Testing seven moments of three qubits

X, Y, Z are Pauli matrices. Does any state have these means?
  (a) ⟨X₂⟩ = −0.8, ⟨Z₂⟩ = −0.4, ⟨Y₁Y₂⟩ = 0.4, ⟨Y₁Y₃⟩ = 0.8, ⟨Y₂Y₃⟩ = 0.5, ⟨Y₁X₂Y₃⟩ = −0.8, ⟨Y₁Z₂Y₃⟩ = −0.1
  (b) ⟨X₂⟩ = 0.1, ⟨Z₂⟩ = −0.3, ⟨Y₁Y₂⟩ = 0.7, ⟨Y₁Y₃⟩ = 0.5, ⟨Y₂Y₃⟩ = 0.6, ⟨Y₁X₂Y₃⟩ = 0.4, ⟨Y₁Z₂Y₃⟩ = −0.7
  (c) ⟨X₂⟩ = −0.7, ⟨Z₂⟩ = 0.4, ⟨Y₁Y₂⟩ = −0.1, ⟨Y₁Y₃⟩ = −0.8, ⟨Y₂Y₃⟩ = 0.1, ⟨Y₁X₂Y₃⟩ = 0.9, ⟨Y₁Z₂Y₃⟩ = −0.4
  (d) ⟨X₂⟩ = 0.8, ⟨Z₂⟩ = −0.4, ⟨Y₁Y₂⟩ = 0.4, ⟨Y₁Y₃⟩ = −0.8, ⟨Y₂Y₃⟩ = −0.4, ⟨Y₁X₂Y₃⟩ = −0.6, ⟨Y₁Z₂Y₃⟩ = 0.4

(a) For A = x₁ + x₂·iY₁Z₂ + x₃·Y₁Y₂ + x₄·iX₂Y₃ + x₅·Y₂Y₃ with real x, every state has ⟨A†A⟩ = xᵀMx ≥ 0. Here Mᵢⱼ is the real part of ⟨Oᵢ†Oⱼ⟩, for the operators O in A:
  M₁₁ = 1; M₁₂ = 0; M₁₃ = ⟨Y₁Y₂⟩; M₁₄ = 0; M₁₅ = ⟨Y₂Y₃⟩
  M₂₂ = 1; M₂₃ = −⟨X₂⟩; M₂₄ = 0; M₂₅ = −⟨Y₁X₂Y₃⟩
  M₃₃ = 1; M₃₄ = ⟨Y₁Z₂Y₃⟩; M₃₅ = ⟨Y₁Y₃⟩
  M₄₄ = 1; M₄₅ = ⟨Z₂⟩
  M₅₅ = 1
With the given numbers, M = [[1, 0, 0.4, 0, 0.5], [0, 1, 0.8, 0, 0.8], [0.4, 0.8, 1, −0.1, 0.8], [0, 0, −0.1, 1, −0.4], [0.5, 0.8, 0.8, −0.4, 1]]. No principal 2 × 2 minor is negative. Completing squares,
  10xᵀMx = (2/5)(5x₂ + 4x₃ + 4x₅)² + (1/10)(10x₁ + 4x₃ + 5x₅)² + (1/50)(10x₃ − 5x₄ − 2x₅)² + (3/850)(−70x₄ + 17x₅)² − (265/34)x₄².

The squared forms are independent, so a negative coefficient makes xᵀMx negative for some x, and no state has these means. For example, A = 2 + 3iY₁Z₂ − Y₁Y₂ − iX₂Y₃ − 3Y₂Y₃ demands 24 − 4⟨Y₁Y₂⟩ − 12⟨Y₂Y₃⟩ + 6⟨X₂⟩ + 18⟨Y₁X₂Y₃⟩ + 2⟨Y₁Z₂Y₃⟩ + 6⟨Y₁Y₃⟩ + 6⟨Z₂⟩ ≥ 0, but 24 − 4·0.4 − 12·0.5 + 6·(−0.8) + 18·(−0.8) + 2·(−0.1) + 6·0.8 + 6·(−0.4) = −0.6.

(b) With the given numbers, M = [[1, 0, 0.7, 0, 0.6], [0, 1, −0.1, 0, −0.4], [0.7, −0.1, 1, −0.7, 0.5], [0, 0, −0.7, 1, −0.3], [0.6, −0.4, 0.5, −0.3, 1]]. Completing squares,
  10xᵀMx = (1/10)(10x₁ + 7x₃ + 6x₅)² + (1/10)(10x₂ − x₃ − 4x₅)² + (1/10)(−7x₃ + 10x₄ − 3x₅)² + (1/10)(x₃ − 17x₅)² − 25x₅².

No state has these means: A = 3 − iY₁Z₂ − 3Y₁Y₂ − 2iX₂Y₃ − Y₂Y₃ demands 24 − 18⟨Y₁Y₂⟩ − 6⟨Y₂Y₃⟩ − 6⟨X₂⟩ − 2⟨Y₁X₂Y₃⟩ + 12⟨Y₁Z₂Y₃⟩ + 6⟨Y₁Y₃⟩ + 4⟨Z₂⟩ ≥ 0, but 24 − 18·0.7 − 6·0.6 − 6·0.1 − 2·0.4 + 12·(−0.7) + 6·0.5 + 4·(−0.3) = −0.2.

(c) With the given numbers, M = [[1, 0, −0.1, 0, 0.1], [0, 1, 0.7, 0, −0.9], [−0.1, 0.7, 1, −0.4, −0.8], [0, 0, −0.4, 1, 0.4], [0.1, −0.9, −0.8, 0.4, 1]]. Completing squares,
  10xᵀMx = (2/5)(−2x₃ + 5x₄ + 2x₅)² + (1/10)(10x₁ − x₃ + x₅)² + (1/10)(10x₂ + 7x₃ − 9x₅)² + (17/5)x₃² + (1/5)x₅².

No square has a negative coefficient, which proves nothing by itself. But the means are those of 2|↑↑↓⟩ + |↑↓↑⟩ − 2|↑↓↓⟩ − 3|↓↑↑⟩ − |↓↑↓⟩ + |↓↓↑⟩ (with Z = 1 on ↑), of squared norm 20.

(d) With the given numbers, M = [[1, 0, 0.4, 0, −0.4], [0, 1, −0.8, 0, 0.6], [0.4, −0.8, 1, 0.4, −0.8], [0, 0, 0.4, 1, −0.4], [−0.4, 0.6, −0.8, −0.4, 1]]. Completing squares,
  5xᵀMx = (1/5)(5x₁ + 2x₃ − 2x₅)² + (1/5)(5x₂ − 4x₃ + 3x₅)² + (1/25)(5x₃ + 10x₄ − 4x₅)² + (1/25)(5x₄ − 2x₅)² + (8/5)x₅².

The means pass, and are those of 2|↑↑↑⟩ + 3|↑↓↑⟩ + |↑↓↓⟩ + |↓↑↑⟩ + |↓↑↓⟩ + 2|↓↓↓⟩, of squared norm 20.